12 + 4 unequal charges on the sphere S² with the inverse-cube repulsion 1/r³

16 classical particles lie on the unit sphere in ℝ³: 12 of kind A with charge q = 1 and 4 of kind B with charge q = 6. A pair at chord distance r has the energy qq′ times 1/r³. Enclose the lowest total energy E₀.

Bounds are rounded outwards (lower ones down, upper ones up). Unless stated otherwise, gaps come from the printed bounds.

With t = x·y = 1 − r²/2, two unit charges have f(t) = 1/(2 − 2t)^(3/2). The zonal polynomials of S² are P₁ = t, P₂ = (3t² − 1)/2, P₃ = (5t³ − 3t)/2, P₄ = (35t⁴ − 30t² + 3)/8, … By the addition theorem, Σ_ij z_i z_j P_k(t_ij) ≥ 0 for any weights z.

First take z = q. Then any h = Σ c_k P_k ≤ f with c₁, c₂, … ≥ 0 gives E₀ ≥ [1296c₀ − 156h(1)]/2, as Σq = 36 and Σq² = 156. That is the Delsarte–Yudin problem for M = 108/13 ≈ 8.308 equal particles. If their low multipoles vanished, a particle's partners would have Σ t^j = M⟨t^j⟩ − 1, with the uniform average ⟨t^j⟩, that is −1, 1.7692, −1, 0.6615, … The best h of degree m touches f at the nodes t of their Gauss or Radau rule, with weights w, and proves 78 Σ w f. The table uses the unrounded t and w.
m | t (w) | f(t) | lower bound
1 | −0.137 (7.31) | 0.2917 | 166
2 | −1 (1.69), 0.122 (5.62) | 0.1250, 0.4297 | 204.8
3 | −5/7 (2.93), 1/4 (4.38) | 0.1575, 0.5443 | 221.8

A single h touches f at the same t for all pairs, whatever their charges. Instead give pairs of the kinds a and b their own h_ab = c_ab + Σ G_k[a, b] P_k ≤ f. If the matrices G_k are positive semidefinite, each multipole term T_k = ½ Σ_ij q_i q_j G_k[a_i, a_j] P_k(t_ij) is nonnegative, and E is a constant plus Σ_pairs qq′(f − h_ab) + Σ T_k. A certificate of degree 4, checked in interval arithmetic, is
h_AA = 0.9035 + 1.915 P₁ + 1.949 P₂ + 1.482 P₃ + 0.669 P₄
h_AB = 0.7312 + 1.178 P₁ + 0.896 P₂ + 0.445 P₃ + 0.115 P₄
h_BB = 0.5519 + 0.725 P₁ + 0.412 P₂ + 0.134 P₃ + 0.02 P₄
The G_k pass an exact positivity test, with determinants 0.00069, 0.00017, 0.00056, 0.00016. The constant is qq′c_ab for each pair, less ½q² Σ_k G_k[a, a] for each particle:
E₀ ≥ 66 × 0.9035 + 288 × 0.7312 + 216 × 0.5519 − 6 × 6.015 − 72 × 1.291 = 260.385.

Semidefinite programs give the best certificates. The middle columns are the dual optimum's nearest shell with at least 0.05 partners, as t (partners), and are uncertified.
degree | A around A | A around B | B around B | lower bound | seconds
1 | 0.049 (11) | −0.09 (12) | −0.249 (3) | 169 | 0.1
2 | 0.38 (7.25) | 0.19 (10.08) | −0.06 (2.13) | 214.9 | 0.2
4 | 0.678 (4.21) | 0.4 (6.55) | −0.032 (2.13) | 260.6 | 0.3
5 | 0.713 (3.09) | 0.43 (6.9) | −0.071 (1.75) | 266.49 | 0.2
6 | 0.712 (2.7) | 0.465 (6.54) | 0.035 (0.75) | 269.94 | 0.2
10 | 0.705 (2.49) | 0.483 (6.53) | 0.07 (0.1) | 270.99 | 0.4
18 | 0.704 (2.53) | 0.483 (6.46) | 0.07 (0.17) | 271.03 | 0.8

The best of 800 numerical descents (point group D2d) has its nearest pairs in these ranges (up to four in a row).
pairs | t (partners) | energy of all such pairs
A around A | 0.74 to 0.71 (2), 0.64 (0.67), 0.14 to 0.1 (1.67), −0.04 (1.33) | 49.582
A around B | 0.52 to 0.5 (4), 0.44 (2), −0.04 (1), −0.17 (2) | 170.573
B around B | −0.03 (1), −0.49 (2) | 52.538
So 271.03 ≤ E₀ ≤ 272.70. Relative to the upper bound, the gap is 19% with a single h of degree 3, and with matrices 38% at degree 1, 21% at 2, 4.4% at 4, 2.3% at 5, 1.0% at 6, 0.63% at 10 and 0.61% at 18.

From unrounded values, the last gap comes from f − h on AB pairs (24%), T₆ (18%), f − h on AA pairs (15%), T₄ (15%) and other terms, each no larger (28% in all). In the degree-18 certificate, the top eigenvectors of G₁, G₂, …, times the charges, weight a B 3.29, 2.44, 1.55, 0.64, −0.28, −1.13, −1.38 times as much as an A, against the charge ratio 6.